Three lower bounds compared for a quadratic-plus-quartic potential in three dimensions

(a) A particle in three dimensions has H = −∇² + V with V = r⁴ − r² (ħ²/2m = 1). E₀ is its lowest energy. Bound E₀ by a solvable potential, by a factorization and by Temple's inequality.
(b) E₀ is its lowest energy with angular momentum ℓ = 1. The rest is as in (a).

Bounds are rounded outwards (lower ones down, upper ones up), and energy variances are rounded up. Gaps, percentages and ratios of misses come from the rounded numbers as printed.

(a) The ground state has no node, so work among radial states. Here ∇²ψ = ψ″ + 2ψ′/r, with weight r².

The harmonic potential V₀ = 16r²/9 has levels eₙ = (4/3)(4n + 3). Since
  V − V₀ + 35/18 = r⁴ − 25r²/9 + 35/18 = (r² − 25/18)² + 5/324 ≥ 0
min–max gives E₀ ≥ 4 − 35/18 = 37/18.

For real W(r), integrating ‖ψ′ + Wψ‖² by parts gives H = A†A + U, with A = d/dr + W and U = V + div W − W², where div W = W′ + 2W/r (it is enough to treat ψ that vanish near r = 0). As A†A ≥ 0, E₀ ≥ inf U, and a number lies under U if the difference can be written with no negative term. With W = kr² + br + a, U = (1 − k²)r⁴ − 2bkr³ − (2ak + b² + 1)r² + (4k − 2ab)r + 3b − a² + 2a/r, and inf U is largest near a = 0.211, b = 0.266 and k = 0.815. For W = 41r²/50 + r/4 + 11/50,
  div W = 82r/25 + 3/4 + 11/(25r) and W² = 1681r⁴/2500 + 41r³/100 + 4233r²/10000 + 11r/100 + 121/2500
  U = 819r⁴/2500 − 41r³/100 − 14233r²/10000 + 317r/100 + 877/1250 + 11/(25r)
  r(U − 277/100) = 819r⁵/2500 − 41r⁴/100 − 14233r³/10000 + 317r²/100 − 5171r/2500 + 11/25 = (r − 4/3)²[(819/2500)r(r − 1/2)² + (125307/160000)(r − 370/663)² + 1269/353600] + 257r⁴/32000 + 11r³/8000 ≥ 0
so E₀ ≥ 277/100 = 2.77.

Let E₁ be the next level in this sector. The harmonic potential V₀ = 4r² has levels eₙ = 2(4n + 3). Since
  V − V₀ + 25/4 = r⁴ − 5r² + 25/4 = (r² − 5/2)² ≥ 0
min–max gives E₁ ≥ 14 − 25/4 = 31/4. If E₁ ≥ ρ, then (H − E₀)(H − ρ) ≥ 0, so a state of mean energy η < ρ and variance σ² gives Temple's bounds η − σ²/(ρ − η) ≤ E₀ ≤ η.

For ψ = φ = e^(−3r²/4), (H − 9/2)ψ = (r⁴ − 13r²/4)φ. Averaging over the normalized φ², ⟨rⁿ⁺²⟩/⟨rⁿ⟩ = (n + 3)/3, so ⟨r²⟩ = 1, ⟨r⁴⟩ = 5/3, ⟨r⁶⟩ = 35/9 and ⟨r⁸⟩ = 35/3. Then
  (ψ, (H − 9/2)ψ) = ⟨r⁴ − 13r²/4⟩ = 5/3 − 13/4 = −19/12
  ‖(H − 9/2)ψ‖² = ⟨r⁸ − 13r⁶/2 + 169r⁴/16⟩ = 35/3 − 455/18 + 845/48 = 575/144
so η = 9/2 − 19/12 = 35/12 and σ² = 575/144 − (19/12)² = 107/72. Thus E₀ ≥ 35/12 − (107/72)/(31/4 − 35/12) = 227/87 > 2.609.

So 2.770 ≤ E₀ ≤ 2.917, a gap of 4.8% of the zero-point energy (3.08). Numerically (uncertified) E₀ ≈ 2.8345. On the same scale the lower bounds 2.055, 2.770 and 2.609 miss it by 25%, 2.1% and 7.3%, and the upper by 2.7%. Here the factorization comes 0.2255/0.0645 ≈ 3.5 times closer than Temple's inequality.

(b) Writing ψ = rYf(r), with Y a spherical harmonic, makes f a radial function in 5 dimensions, with ∇²f = f″ + 4f′/r and weight r⁴.

The harmonic potential V₀ = 9r²/4 has levels eₙ = (3/2)(4n + 5). Since
  V − V₀ + 169/64 = r⁴ − 13r²/4 + 169/64 = (r² − 13/8)² ≥ 0
min–max gives E₀ ≥ 15/2 − 169/64 = 311/64.

For real W(r), integrating ‖f′ + Wf‖² by parts gives H = A†A + U, with A = d/dr + W and U = V + div W − W², where div W = W′ + 4W/r (it is enough to treat f that vanish near r = 0). With W = br² + a, U = (1 − b²)r⁴ − (2ab + 1)r² + 6br − a² + 4a/r, and inf U is largest near a = 0.524 and b = 0.955. For W = 19r²/20 + 53/100,
  div W = 57r/10 + 53/(25r) and W² = 361r⁴/400 + 1007r²/1000 + 2809/10000
  U = 39r⁴/400 − 2007r²/1000 + 57r/10 − 2809/10000 + 53/(25r)
  r(U − 281/50) = 39r⁵/400 − 2007r³/1000 + 57r²/10 − 59009r/10000 + 53/25 = (r − 1)²[(39/400)r(r − 2)² + (117/200)(r − 1403/780)² + 95149/624000] + (1849/60000)(r − 67/43)² ≥ 0
so E₀ ≥ 281/50 = 5.62.

The harmonic potential V₀ = 4r² has levels eₙ = 2(4n + 5). Since
  V − V₀ + 25/4 = r⁴ − 5r² + 25/4 = (r² − 5/2)² ≥ 0
min–max gives E₁ ≥ 18 − 25/4 = 47/4.

For f = (1 + r²)φ with φ = e^(−5r²/4), (H − 6)f = (r⁶ − 25r⁴/4 + 37r²/4 − 7/2)φ. Averaging over the normalized φ², ⟨rⁿ⁺²⟩/⟨rⁿ⟩ = (n + 5)/5, so ⟨r²⟩ = 1, ⟨r⁴⟩ = 7/5, ⟨r⁶⟩ = 63/25, ⟨r⁸⟩ = 693/125, ⟨r¹⁰⟩ = 9009/625 and ⟨r¹²⟩ = 27027/625. Then
  ‖f‖² = ⟨r⁴ + 2r² + 1⟩ = 7/5 + 2 + 1 = 22/5
  (f, (H − 6)f) = ⟨r⁸ − 21r⁶/4 + 3r⁴ + 23r²/4 − 7/2⟩ = 693/125 − 1323/100 + 21/5 + 23/4 − 7/2 = −309/250
  ‖(H − 6)f‖² = ⟨r¹² − 25r¹⁰/2 + 921r⁸/16 − 981r⁶/8 + 2069r⁴/16 − 259r²/4 + 49/4⟩ = 27027/625 − 9009/50 + 638253/2000 − 61803/200 + 14483/80 − 259/4 + 49/4 = 8561/5000
so η = 6 + (−309/250)/(22/5) = 6291/1100 and σ² = (8561/5000)/(22/5) − (309/1100)² < 0.311. Thus E₀ ≥ 6291/1100 − 0.311/(47/4 − 6291/1100) > 5.667.

So 5.667 ≤ E₀ ≤ 5.720, a gap of 0.89% of the height above the bottom of the well (5.95). Numerically (uncertified) E₀ ≈ 5.7040. On the same scale the lower bounds 4.859, 5.620 and 5.667 miss it by 14%, 1.4% and 0.62%, and the upper by 0.27%. Here Temple's inequality comes 0.084/0.037 ≈ 2.3 times closer than the factorization.